The saturation field of the Kondo–Hubbard model on the anisotropic triangular lattice

Spin-½ electrons move on an infinite two-dimensional lattice. Each site i also has a localized spin ½, labelled i′. The bond vectors, in the lattice basis, are of two types:
  α (sides): (1,0), (0,1), with t = 1
  β (one diagonal): (1,1), with t = 0.8
Each site has six bonds.

  H = −Σ_bonds t T_ij + Σ_sites [U d_i + J_K S_i·S_i′],

with T_ij = Σ_σ (c†_iσ c_jσ + h.c.), n_i = n_i↑ + n_i↓, d_i = n_i↑ n_i↓ and S_i the spin at i. Here U = 10 and J_K = 6. There is n = 1 electron per site. A field adds −ω times the total Sᶻ. What is the least ω = ω_c at which the state with all spins up is a ground state?

Bounds are rounded outwards (lower ones down, upper ones up), and Lanczos's values of Δ up; a tiny safety margin can shift even round values. Percentages come from the printed bounds.

A lower bound on ω_c. The polarized state cannot hop, and is an eigenstate of H with energy 1.5 per site. If one flipped spin changes H by Δ, a dilute gas of them wins for ω < −Δ. Apply S⁻_i − S⁻_i′, summed over the cells R with phase exp(ik·R) at k = (π, π). Lanczos's recursion from this state has the diagonal elements −6, 7, 5, 488/73, ≈7.9636 and squared couplings 8, 28, 146/7, ≈14.783. Numbers marked ≈ are rounded from exact fractions, which the later steps use. Two vectors give Δ = 0.5 − √(42.25 + 8) ≤ −6.5887, and further ones −6.7070, −6.7288 and −6.7309.
A larger basis has every configuration, up to translation, that H reaches in a few steps from a flip within one site. With 128 of them, the lowest Δ is about −6.000 at k = (0, 0), −6.271 at (0, π/2), −6.580 at (0, π), −6.526 at (2π/3, −2π/3), −6.742 at (2π/3, 2π/3), −6.751 at (5π/6, 5π/6), −6.665 at (π, π/2) and −6.731 at (π, π). At k = (5π/6, 5π/6), the best of 144 values scanned, the proved bounds are:
steps | configurations | ω_c is at least
1 | 8 | 6.6868
2 | 20 | 6.7461
3 | 38 | 6.7509
4 | 62 | 6.7513
6 | 128 | 6.7514
Going on to 470 configurations adds nothing at this precision.
The flip can also fall apart. A hole at k = (2π/3, 2π/3) changes H by at most −4.2999, and a distant down electron at k = (0, 0) by at most 2.9000, so ω_c ≥ 1.3999, which is no better.

An upper bound. Spread the terms of one cell of H − ωSᶻ − μ Σ n_i over equivalent places in a cluster operator h, or in several (I, II, …). The whole is then a positive sum of symmetric copies of these, so if all spins up is lowest in each, it is an exact ground state. The table has the least ω for which this was proved, with each type of term's total shared equally and with the shares optimized. In equal sharing, each of several clusters counts once for every symmetric copy that it has per cell. Sites are named by position, so 10 is the site at (1,0).
row | sites | bonds | equal weights | optimized | excess over 6.7514 | seconds
(a) | 00 01; 00 11 | 1α; 1β | 11.723 | 11.062 | 64% | 0.1
(b) | 00 01 11 | 2α 1β | 8.502 | 8.205 | 22% | 0.2
(c) | 00 01 10 11 | 4α 1β | 8.659 | 7.746 | 15% | 0.8

Row (a), with sites numbered from 1 as listed, has bonds α 12 in I and β 12 in II. At ω = 11.07 and μ = 1.688, take
  h on I = −2 T_12 + 3.98(S_1·S_1′ + S_2·S_2′)/2 + 7.2(d_1 + d_2)/2 − 1.22(n_1 + n_2)/2 − 7.697(Sᶻ_1 + Sᶻ_2)/2 − 7.344(Sᶻ_1′ + Sᶻ_2′)/2.
  h on II = −0.8 T_12 + 2.02(S_1·S_1′ + S_2·S_2′)/2 + 2.8(d_1 + d_2)/2 − 0.468(n_1 + n_2)/2 − 3.373(Sᶻ_1 + Sᶻ_2)/2 − 3.726(Sᶻ_1′ + Sᶻ_2′)/2.
All spins up has −7.7455 and −3.5125. With Sᶻ lower by ½, 1, 3/2, … the lowest levels exceed that by about 0.04, 0.003, 2.18, 2.72, 5.80, 7.38, 11.23, 15.04 on I; 0.02, 0.001, 0.92, 1.25, 2.83, 3.69, 5.44, 7.10 on II. So ω_c ≤ 11.07. The table's 11.062 has a separate certificate, not shown, with less rounded coefficients.

Row (b) has bonds α 12 23, β 13. At ω = 8.21 and μ = 2.498, take
  h = −2(T_12 + T_23)/2 − 0.8 T_13 + 3.879(S_1·S_1′ + S_3·S_3′)/2 + 2.121 S_2·S_2′ + 5.199(d_1 + d_3)/2 + 4.801 d_2 − 0.884(n_1 + n_3)/2 − 1.614 n_2 − 5.233(Sᶻ_1 + Sᶻ_3)/2 − 2.977 Sᶻ_2 − 5.308(Sᶻ_1′ + Sᶻ_3′)/2 − 2.902 Sᶻ_2′.
All spins up has −9.208. The levels exceed that by about 0.47, 0.002, 0.02, 0.63, 1.72, 1.76, 4.38, 6.05, 8.20, 10.71, 14.27, 16.42. So ω_c ≤ 8.21. The table's 8.205 has a separate certificate.

Row (c) has bonds α 12 13 24 34, β 14. At ω = 7.75 and μ = 2.413, take
  h = −2(T_12 + T_13 + T_24 + T_34)/4 − 0.8 T_14 + 3.261(S_1·S_1′ + S_4·S_4′)/2 + 2.739(S_2·S_2′ + S_3·S_3′)/2 + 7.955(d_1 + d_4)/2 + 2.045(d_2 + d_3)/2 − 2.334(n_1 + n_4)/2 − 0.079(n_2 + n_3)/2 − 4.398(Sᶻ_1 + Sᶻ_4)/2 − 3.352(Sᶻ_2 + Sᶻ_3)/2 − 4.211(Sᶻ_1′ + Sᶻ_4′)/2 − 3.539(Sᶻ_2′ + Sᶻ_3′)/2.
All spins up has −8.663. The levels exceed that by about 0.14, 0.0009, 0.01, 0.27, 0.42, 0.67, 1.40, 1.42, 3.21, 4.44, 6.28, 7.48, 9.40, 11.19, 13.88, 15.50. So ω_c ≤ 7.75. The table's 7.746 has a separate certificate.

Row (c) is best, and equal weights reach only 8.502. Result: 6.7514 ≤ ω_c ≤ 7.746. So no larger complex can lie more than 0.9946 per flip below the best of the trial states. The upper bound comes from the separate certificate for row (c).